Is there a gap in a chain of 3 species with biased exchange?

Each site of an infinite chain has the states |0⟩, |1⟩, |2⟩, and H = Σhᵢ, where hᵢ acts on 2 consecutive sites as P₁ + P₂ + P₃, with orthogonal projectors on
P₁: |01⟩ − 4|10⟩
P₂: |02⟩ − 2|20⟩
P₃: |12⟩ − 4|21⟩
Bound Δ, the infimum of the positive spectrum over all finite defects and domain walls between zero-energy states.

All bounds are rounded outwards (lower ones down, upper ones up). The percentage after “at least” comes from the printed bounds, and is rounded down.

The moves conserve the counts N(1) and N(2). Up to period 3, the repeating patterns on which no term acts are 0, 1 and 2.

Upper bounds. H maps a finite defect in such patterns only to other shapes and positions of it, and any positive level among these is at least Δ (z is the Bloch phase per step, tried at ±1). A search of hundreds of defects for low levels gave these examples:
- …000 1 000… only hops, in steps of 1. On it 17H = 17 − 4z − 4z⁻¹. At z = 1 this is 9/17.
- …000 2 000… only hops, in steps of 1. On it 5H = 5 − 2z − 2z⁻¹. At z = 1 this is 1/5.

On 3 sites, h₁+h₂ splits the strings on which it acts into connected classes:
001 010 100 (and 3 more with this spectrum): [[1,−4,0], [−4,17,−4], [0,−4,16]]/17, eigenvalues 0, 13/17, 21/17
002 020 200 (and 1 more with this spectrum): [[1,−2,0], [−2,5,−2], [0,−2,4]]/5, eigenvalues 0, 3/5, 7/5
012 021 102 120 201 210: [[10,−20,−20,0,0,0], [−20,97,0,0,−34,0], [−20,0,97,−34,0,0], [0,0,−34,73,0,−20], [0,−34,0,0,73,−20], [0,0,0,−20,−20,160]]/85, characteristic polynomial x(x − 2)(289x² − 578x + 237)², eigenvalues 0, (17 − 2√13)/17 (×2), (17 + 2√13)/17 (×2), 2

Lower bounds. Let εₘ be the least nonzero level of m consecutive terms with open ends. Terms more than 1 apart commute, so their products are ≥ 0, and ‖h‖ ≤ 1. Squaring the block and adding its translates, as Knabe did, then gives Δ ≥ (mεₘ − 1)/(m − 1). Gosset and Mozgunov's weights j(m + 1 − j) on the terms give (28/27)(ε₆ − 3/28) at m = 6. A semidefinite program also finds a γ for which H² − γH splits into positive m-term pieces and positive distant products, so Δ ≥ γ.
m | largest matrix | εₘ ≥ | in the class of | Knabe | Gosset–Mozgunov | unknowns in the program | γ | seconds
2 | 6 | 0.5758 | 012 | 0.1516 | 0.1516 | 3 | 0.199999 | 0.03
3 | 12 | 0.4159 | 0012 | 0.123 | 0.160 | – | not run | 0.01
4 | 30 | 0.3404 | 00012 | 0.120 | 0.167 | – | not run | 0.02
5 | 90 | 0.2988 | 000012 | 0.1235 | 0.170 | – | not run | 0.07
6 | 210 | 0.2734 | 0000012 | 0.128 | 0.172 | – | not run | 0.2

A short certificate, checked exactly, is M = {h₁,h₂} + ΣᵢΣ_P aᵢ(P) Pᵢ ≥ 0, where h = ΣP:
projector | a₁, a₂ | 1 − Σa
P₁ | 1/2, 3/10 | 1/5
P₂ | 2/5, 2/5 | 1/5
P₃ | 1/3, 7/15 | 1/5
The anticommutators have total weight 1 at distance 1, as in H², and farther terms commute and have products ≥ 0. So the translates of M add up to at most H² − (1/5)H, and Δ ≥ 1/5. On each class of connected states on which a term acts, M is
001 010 100 (and 1 more with this spectrum): [[51,−244,160], [−244,1221,−980], [160,−980,1360]]/2890, eigenvalues 0, 0.112, 0.799
002 020 200 (and 1 more with this spectrum): [[2,−6,4], [−6,18,−12], [4,−12,8]]/25, eigenvalues 0 (×2), 28/25
012 021 102 120 201 210: eigenvalues 0, 0.00237, 0.0105, 1.22, 1.24, …
112 121 211 (and 1 more with this spectrum): [[119,−536,240], [−536,2469,−1300], [240,−1300,1360]]/4335, eigenvalues 0, 0.120, 0.791

The certificate meets the last defect's level, so Δ = 1/5 exactly. The level ε₆ exceeds Δ by at least 36%.